Spin-3/2 Ising model on the square lattice, with J₁, J₂, J₃ and D

The infinite square lattice consists of the integer points (x, y), with metric R² = x² + y². Each site has a doubled spin S = ±1 or ±3, and H = Σ J SᵢSⱼ + Σ D Sᵢ², counting each pair once, with couplings labelled by symmetry class.

class | R² | example | pairs per site
1 | 1 | (0,0) to (1,0) | 2
2 | 2 | (0,0) to (1,1) | 2
3 | 4 | (0,0) to (2,0) | 2

Bound the ground-state energy per site, E₀, for (J₁, J₂, J₃, D) = (3, 1, 2, −1), (4, 2, 1, 3), (−5, 2, 1, 1), (3, 1, 1, 4), (5, 1, 2, 4), (4, 3, 3, 4) and (−10, 2, 3, 12).

With spatial averages Q = ⟨S²⟩ and C = ⟨SᵢSⱼ⟩, the energy per site is E = 2J₁C₁ + 2J₂C₂ + 2J₃C₃ + DQ. An inequality that holds in every state of a small cluster can be averaged over all the cluster's symmetry images. That makes it a linear constraint on these moments in any configuration, periodic or not. Below, a, b, c, … are the values on a cluster's sites, in order, and brackets give the classes of their pairs. Each step adds a constraint that the last optimum violates, and minimizes E again. The steps were picked from a wider search, with the final certificate known.

For (3, 1, 2, −1), E = −Q + 6C₁ + 2C₂ + 4C₃. Term by term, E ≥ −117 at the moments (Q, C₁, C₂, C₃) = (9, −9, −9, −9).
On the straight row a (0,0), b (1,0), c (2,0) [ab, bc in class 1; ac in 3], ⟨(a+b+c)²⟩ = 3Q + 4C₁ + 2C₃ ≥ 1, as the sum is odd, so L₁ = −1 + 3Q + 4C₁ + 2C₃ ≥ 0. It was −28 at the last optimum; now linear programming gives E ≥ −75 at (9, −2, −9, −9).
On the right triangle a (0,0), b (2,0), c (1,1) [ac, bc in 2; ab in 3], (a+b+c)² ≥ 1 gives L₂ = −1 + 3Q + 4C₂ + 2C₃ ≥ 0. It was −28; now E ≥ −61 at (9, −9, −9, 5).
On the sites of L₁, ab + ac + bc ≥ −9 in all 4³ states, so L₃ = 9 + 2C₁ + C₃ ≥ 0. It was −4; now E ≥ −49 at (9, −7, −9, 5).
On the square a (0,−1), b (−1,0), c (1,0), d (0,1) [ab, ac, bd, cd in 2; ad, bc in 3], ⟨(a+b+c+d)²⟩ = 4Q + 8C₂ + 4C₃, so L₄ = Q + 2C₂ + C₃ ≥ 0. It was −4; now E ≥ −45 at (9, −9, −9, 9).
The certificate is E + 45 = 3L₃ + L₄ + 2(9 − Q), in which no term is negative. From above, a search of periodic cells suggests S = −3 where x − y ≡ 0, 1 mod 4; otherwise S = +3 (4-site cell). Per cell SᵢSⱼ sums to 0 over 8, 0 over 8 and −72 over 8 pairs, and the moments are (9, 0, 0, −9), so E₀ = −45.
Relative to the ordering energy (a uniformly random configuration’s energy minus this one’s), −5 + 45 = 40, the gap went 180%, 75%, 40%, 10%, 0, and dropping one constraint reopens it to 30% (L₃) or 10% (L₄). The simpler choice of S = −3 where x + y ≡ 0 mod 2; otherwise S = +3 (2-site √2×√2 cell) has moments (9, −9, 9, 9), so the certificate's nonzero term is L₄ = 36, and it lies 36 above the lower bound.

For (4, 2, 1, 3), E = 3Q + 8C₁ + 4C₂ + 2C₃. With L₁ to L₄, E ≥ −197/3 at (19/3, −9, −23/3, 9).
On (0,0), (1,1) [in class 2], ⟨(a+b)²⟩ = 2Q + 2C₂, so L₅ = Q + C₂ ≥ 0. It was −4/3; now E ≥ −63 at (9, −9, −9, 9).
On (0,0), (1,0), (0,1) [ab, ac in 1; bc in 2], (a+b+c)² ≥ 1 gives L₆ = −1 + 3Q + 4C₁ + 2C₂ ≥ 0. It was −28; now E ≥ −77/3 at (9, −13/3, −13/3, −1/3).
On the centred square a (0,−1), b (−1,0), c (0,0), d (1,0), e (0,1) [ac, bc, cd, ce in 1; ab, ad, be, de in 2; ae, bd in 3], ⟨(a+b+2c+d+e)²⟩ = 8Q + 16C₁ + 8C₂ + 4C₃, so L₇ = 2Q + 4C₁ + 2C₂ + C₃ ≥ 0. It was −25/3; now E ≥ −9 at (9, −17/2, 4, 8).
The certificate is E + 9 = 2L₇ + (9 − Q). Take S = −3 where 2x + y ≡ 0, 1 mod 4; otherwise S = +3 (4-site cell). Per cell SᵢSⱼ sums to −36 over 8, 0 over 8 and 0 over 8 pairs, and the moments are (9, −9/2, 0, 0), so E₀ = −9.
Relative to the ordering energy, 15 + 9 = 24, the gap went 236%, 225%, 69%, 0, and dropping one constraint reopens it to 69% (L₇). The simpler choice of S = −1 where y ≡ 0 mod 2; otherwise S = +1 (2-site cell) has moments (1, 0, −1, 1), so the certificate's nonzero terms are L₇ = 1 and 9 − Q = 8, and it lies 2·1 + 8 = 10 above the lower bound.

For (−5, 2, 1, 1), E = Q − 10C₁ + 4C₂ + 2C₃. With L₁ to L₇, E ≥ −99 at (9, 9, −9, 9).
On the sites of L₆, (b+c−a)² ≥ 1 gives L₈ = −1 + 3Q − 4C₁ + 2C₂ ≥ 0. It was −28; now E ≥ −79 at (9, 9, 5, −9).
On the sites of L₁, (a−b+c)² ≥ 1 gives L₉ = −1 + 3Q − 4C₁ + 2C₃ ≥ 0. It was −28; now E ≥ −59 at (9, 5, −3, −3).
On the sites of L₁, −ab + ac − bc ≥ −9 in all 4³ states, so L₁₀ = 9 − 2C₁ + C₃ ≥ 0. It was −4; now E ≥ −157/3 at (9, 13/3, −13/3, −1/3).
On the square a (0,0), b (1,0), c (0,1), d (1,1) [ab, ac, bd, cd in 1; ad, bc in 2], ⟨(a−b−c+d)²⟩ = 4Q − 8C₁ + 4C₂, so L₁₁ = Q − 2C₁ + C₂ ≥ 0. It was −4; now E ≥ −39 at (9, 3, −3, −3).
On the sites of L₇, ⟨(a+b−2c+d+e)²⟩ = 8Q − 16C₁ + 8C₂ + 4C₃, so L₁₂ = 2Q − 4C₁ + 2C₂ + C₃ ≥ 0. It was −3; now E ≥ −36 at (9, 9/2, 0, 0).
The certificate is E + 36 = L₁₀ + 2L₁₁ + L₁₂ + 3(9 − Q). Take S = −3 where y ≡ 0, 1 mod 4; otherwise S = +3 (4-site cell). Per cell SᵢSⱼ sums to 36 over 8, 0 over 8 and 0 over 8 pairs, which matches the optimum, so E₀ = −36.
Relative to the ordering energy, 5 + 36 = 41, the gap went 154%, 105%, 56%, 40%, 7.3%, 0, and dropping one constraint reopens it to 9.8% (L₁₀), 20% (L₁₁) or 7.3% (L₁₂). For general couplings the multipliers are −J₁ − 2J₂ on L₁₀, −2J₁ − 2J₂ − 4J₃ on L₁₁, J₁ + 2J₂ + 2J₃ on L₁₂ and 2J₂ − D on (9 − Q). Varying J₂ alone, the proof holds for 3/2 ≤ J₂ ≤ 5/2. Below 3/2 the structure is beaten by S = +3 everywhere, with moments (9, 9, 9, 9).

For (3, 1, 1, 4), E = 4Q + 6C₁ + 2C₂ + 2C₃. With L₁ to L₁₂, E ≥ 1 at (1, −1/2, 0, 0).
The certificate is E − 1 = (1/2)L₁ + L₇ + (1/2)(−1 + Q). Take S = −1 where x + 2y ≡ 0, 1 mod 4; otherwise S = +1 (4-site cell). Per cell SᵢSⱼ sums to −4 over 8, 0 over 8 and 0 over 8 pairs, which matches the optimum, so E₀ = 1.
Relative to the ordering energy, 20 − 1 = 19, dropping one constraint reopens the gap to 42% (L₁) or 25% (L₇). For general couplings the multipliers are (J₁ − 2J₂)/2 on L₁, J₁ − J₂ − 2J₃ on L₆, 2J₂ + 2J₃ − J₁ on L₇ and (4J₂ + 4J₃ + 2D − 5J₁)/2 on (−1 + Q). Varying J₃ alone, the proof holds for 3/4 ≤ J₃ ≤ 1.

For (5, 1, 2, 4), E = 4Q + 10C₁ + 2C₂ + 4C₃. With L₁ to L₁₂, E ≥ −43/3 at (19/3, −43/6, 16/3, 16/3).
On the centred square a (0,−1), b (−1,0), c (0,0), d (1,0), e (0,1), add these lines, whose means follow the arrows:
  18c² + 3(a² + b² + d² + e²) → 30Q
  18(ac + bc + cd + ce) → 72C₁
  6(ab + ad + be + de) → 24C₂
  10(ae + bd) → 20C₃
Over 4⁵ states the least sum is −54, so L₁₃ = 27 + 15Q + 36C₁ + 12C₂ + 10C₃ ≥ 0. It was −56/3, but (19/3, −5/2, 2/3, −4) still reaches −43/3.
On the sites of L₁₃, add:
  9c² + 3(a² + b² + d² + e²) → 21Q
  12(ac + bc + cd + ce) → 48C₁
  6(ab + ad + be + de) → 24C₂
  8(ae + bd) → 16C₃
Over 4⁵ states the least sum is −27, so L₁₄ = 27 + 21Q + 48C₁ + 24C₂ + 16C₃ ≥ 0. It was −8; now E ≥ −14 at (19/3, −3, 4/3, −3).
The certificate is E + 14 = (5/8)L₁ + (5/4)L₃ + (1/12)L₁₃ + (1/24)L₁₄. Take S = −1 where 2x − y ≡ 0 mod 6; S = +1 for 3; S = −3 for 1, 4; otherwise S = +3 (6-site cell). Per cell SᵢSⱼ sums to −36 over 12, 16 over 12 and −36 over 12 pairs, which matches the optimum, so E₀ = −14.
Relative to the ordering energy, 20 + 14 = 34, the gap went 0.98%, 0.98%, 0, and dropping one constraint reopens it to 25% (L₁), 15% (L₃), 0.98% (L₁₃) or 0.98% (L₁₄). As C₃ = −3 + (3/8)L₁ + (3/4)L₃ − (1/4)L₁₃ + (1/8)L₁₄, any configuration within ε of E₀ has −3 − 3ε ≤ C₃ ≤ −3 + 3ε.

For (4, 3, 3, 4), E = 4Q + 8C₁ + 6C₂ + 6C₃. With L₁ to L₁₄, E ≥ −346/15 at (19/3, −6/5, 2/15, −33/5).
On the straight row a (−1,0), b (0,0), c (1,0), d (2,0), e (3,0), add:
  9c² + 3(a² + e²) → 15Q
  9(bc + cd) + 8(ab + de) → 34C₁
  12(ac + ce) + bd → 25C₃
Over 4⁵ states the least sum is −90, so L₁₅ = 90 + 15Q + 34C₁ + 25C₃ ≥ 0. It was −104/5; now E ≥ −696/31 at (231/31, −45/31, −21/31, −189/31).
On the sites of L₁₃, add:
  ac + bc + cd + ce → 4C₁
  ab + ad + be + de → 4C₂
  ae + bd → 2C₃
Over 4⁵ states the least sum is −18, so L₁₆ = 9 + 2C₁ + 2C₂ + C₃ ≥ 0. It was −42/31; now E ≥ −14634/697 at (4473/697, −900/697, −252/697, −3969/697).
On the sites of L₁₃, add:
  3(a² + b² + d² + e²) → 12Q
  2(ac + bc + cd + ce) → 8C₁
  6(ab + ad + be + de) → 24C₂
  6(ae + bd) → 12C₃
Over 4⁵ states the least sum is 0, so L₁₇ = 3Q + 2C₁ + 6C₂ + 3C₃ ≥ 0. It was −1800/697; now E ≥ −5262/271 at (1839/271, −450/271, −36/271, −1467/271).
On a (0,0), b (1,0), c (2,0), d (0,1), e (1,1), f (2,1), g (0,2), k (1,2), l (2,2), add:
  3(a² + b² + c² + d² + f² + g² + k² + l²) + e² → 25Q
  6(ab + ad + bc + be + cf + de + dg + ef + ek + fl + gk + kl) → 72C₁
  6(bd + bf + dk + fk) + 2(ae + ce + eg + el) → 32C₂
  7(ac + ag + cl + gl) + 6(bk + df) → 40C₃
Over 4⁹ states the least sum is −159, so L₁₈ = 159 + 25Q + 72C₁ + 32C₂ + 40C₃ ≥ 0. It was −3168/271; now E ≥ −7638/403 at (3027/403, −450/403, −36/403, −2655/403).
The certificate is E + 7638/403 = (33/403)L₁₅ + (236/403)L₁₆ + (239/403)L₁₇ + (16/403)L₁₈. Take S = −1 where 10x − y ≡ 0, 2 mod 22; S = +1 for 17, 19; S = −3 for 3, 6, 7, 10, 11, 14, 15, 18, 21; otherwise S = +3 (22-site cell). Per cell SᵢSⱼ sums to −36 over 44, 0 over 44 and −308 over 44 pairs, and the moments are (83/11, −9/11, 0, −7), so −7638/403 ≤ E₀ ≤ −202/11. The gap, (33/403)·(4/11) + (236/403)·(4/11) + (16/403)·(96/11) = 2612/4433, comes from L₁₅ = 4/11, L₁₆ = 4/11 and L₁₈ = 96/11. The search did not close it.
Relative to the ordering energy, 20 + 202/11 = 422/11, the gap went 12%, 11%, 6.9%, 2.7%, 1.5%, and dropping one constraint widens it to 6.0% (L₁₅), 2.0% (L₁₆), 4.1% (L₁₇) or 2.7% (L₁₈). The simpler choice of S = −3 where x − y ≡ 0, 1 mod 4; otherwise S = +3 (4-site cell) has moments (9, 0, 0, −9), so the certificate's nonzero term is L₁₈ = 24, and it lies (16/403)·24 = 384/403 above the lower bound.

For (−10, 2, 3, 12), E = 12Q − 20C₁ + 4C₂ + 6C₃. With L₁ to L₁₈, E ≥ −10/3 at (19/3, 23/3, 9, 19/3).
On (0,0), (1,0) [in class 1], ⟨(a−b)²⟩ = 2Q − 2C₁, so L₁₉ = Q − C₁ ≥ 0. It was −4/3, but (19/3, 19/3, 19/3, 11/3) still reaches −10/3.
On the sites of L₁, (2a−3b+2c)² ≥ 1 gives L₂₀ = −1 + 17Q − 24C₁ + 8C₃ ≥ 0. It was −16; now E ≥ −46/17 at (109/17, 9/2, 44/17, 0).
On a cluster of 9 sites, optimized weights (not listed), checked on all 4⁹ states, give L₂₁ = 15 + 119Q − 220C₁ + 64C₂ + 54C₃ ≥ 0. It was −788/17; now E ≥ 0 at (3, 9/4, 3/2, 1/2).
The certificate is E = (13/16)L₉ + (1/8)L₂₀ + (1/16)L₂₁. Take S = −3 where x − y ≡ 0, 1 mod 8; S = +3 for 4, 5; S = −1 for 2, 7; otherwise S = +1 (8-site cell). Per cell SᵢSⱼ sums to 56 over 16, 40 over 16 and 0 over 16 pairs, and the moments are (5, 7/2, 5/2, 0), so E₀ = 0.
Relative to the ordering energy, 60, the gap went 5.6%, 5.6%, 4.5%, 0, and dropping one constraint reopens it to 3.7% (L₉), 3.3% (L₂₀) or 4.5% (L₂₁). The simpler choice of S = +1 everywhere has moments (1, 1, 1, 1), so the certificate's nonzero term is L₂₁ = 32, and it lies (1/16)·32 = 2 above the lower bound.

The searches whose results were kept took 2 s.